Temple and Schur bounds for V₄ as a triangle with a dangling site

Sites 1, 2 are V⁴⁺ (s = 1/2); sites 3, 4 are V³⁺ (s = 1). H = Σ J Sᵢ·Sⱼ over 4 bonds (model values, cm⁻¹):
J = 80 on 1–3
J = 60 on 2–3
J = 40 on 1–2
J = 35 on 3–4
Bound E(S), the lowest energy of total spin S, and find the ground state's spin.

Bounds are rounded outwards (lower ones down, upper ones up), and the squared elements w and the terms of Schur's sum are rounded up. Errors and differences come from the printed numbers.

With S(…) summing spins, H is H₀ = 80 S₁·S₃ + 35 S(1,3)·S(2,4) plus V = 5 S₁·S₂ − 35 S₁·S₄ + 25 S₂·S₃. If S(1,3) and S(2,4) have spins a and b, H₀ has Kambe's levels ε = 22.5 a(a+1) − 17.5 b(b+1) + 17.5 S(S+1) − 110. Piece by piece,
  5 S₂·S(1,3) ≥ −5×(1/2)×(3/2 + 1) = −6.25
  −35 S₁·S₄ ≥ −35×(1/2)×1 = −17.5
  20 S₂·S₃ ≥ −20×(1/2)×(1 + 1) = −20
Pairs in several pieces get their full J: 20 + 5 = 25 on 2–3. So V ≥ −6.25 − 17.5 − 20 = −43.75.

By Weyl, a sector's nth level is at least its nth ε − 43.75; ρ is this bound for n = 2. Its first Kambe state has ⟨H⟩ = η ≥ E, where each bond of V adds J × projection factors × the dot product of the groups it joins. V's squared elements w to other states follow from 6j symbols, and only nonzero ones are listed. Temple gives E ≥ η − Σw/(ρ − η) if η < ρ. The Schur complement gives E ≥ L if L < ρ and Σ w/(ε − 43.75 − L) ≤ η − L.

S = 1, 4 multiplets: (a, b) = (1/2, 3/2) at ε = −123.75, (1/2, 1/2) at −71.25, (3/2, 3/2) at −56.25, (3/2, 1/2) at −3.75.
  η = −123.75 + 5×(−1/3)×(1/3)×(−5/4) − 35×(−1/3)×(2/3)×(−5/4) + 25×(1/3)×(4/3)×(−5/4) = −440/3, between −146.667 and −146.666, and ρ = −115.
  To (1/2, 1/2) at −71.25: w = (5 + 35 − 4×25)²×2/81 < 88.89
  To (3/2, 3/2) at −56.25: w = (5 − 2×35 − 25)²×5/81 = 500
  To (3/2, 1/2) at −3.75: w = (5 + 35 − 25)²×1/81 < 2.778
  Temple: E ≥ −146.667 − 591.668/31.666 ≥ −165.36.
  Schur: L = −157.49 works, as 88.89/42.49 + 500/57.49 + 2.778/109.99 ≤ 2.093 + 8.698 + 0.026 = 10.817 ≤ 10.823.

S = 0, 2 multiplets: (a, b) = (1/2, 1/2) at ε = −106.25, (3/2, 3/2) at −91.25.
  η = −106.25 + 5×(−1/3)×(−1/3)×(−3/4) − 35×(−1/3)×(4/3)×(−3/4) + 25×(−1/3)×(4/3)×(−3/4) = −110, and ρ = −135.
  To (3/2, 3/2) at −91.25: w = (5 + 35 − 25)²×2/9 = 50
  Temple fails, as η ≥ ρ.
  Schur: L = −136.87 works, as 50/1.87 ≤ 26.738 ≤ 26.87.

Diagonalization certifies −153.150 ≤ E(1) ≤ −153.149. Errors from that upper end, relative to η − E ≈ −146.666 + 153.149 = 6.483, with Schur and Ritz keeping the lowest Kambe states exactly:
  Weyl: ≥ −167.5 (221%)
  Temple: ≥ −165.36 (188%)
  1 state: ≥ −157.49 (67%), ≤ −146.666 (100%)
  2 states: ≥ −156.98 (59%), ≤ −147.80 (83%)
  3 states: ≥ −153.29 (2.2%), ≤ −152.95 (3.1%)
Second-order perturbation theory, −146.666 − 88.89/52.5 − 500/67.5 − 2.778/120 ≈ −155.79, is too low by 41% of η − E.

For other spins Weyl gives E(2) ≥ −97.5 from (1/2, 3/2), E(3) ≥ 75 from (3/2, 3/2). So S = 1 is lowest, by between −136.87 + 153.149 = 16.279 and −110 + 153.15 = 43.15 cm⁻¹.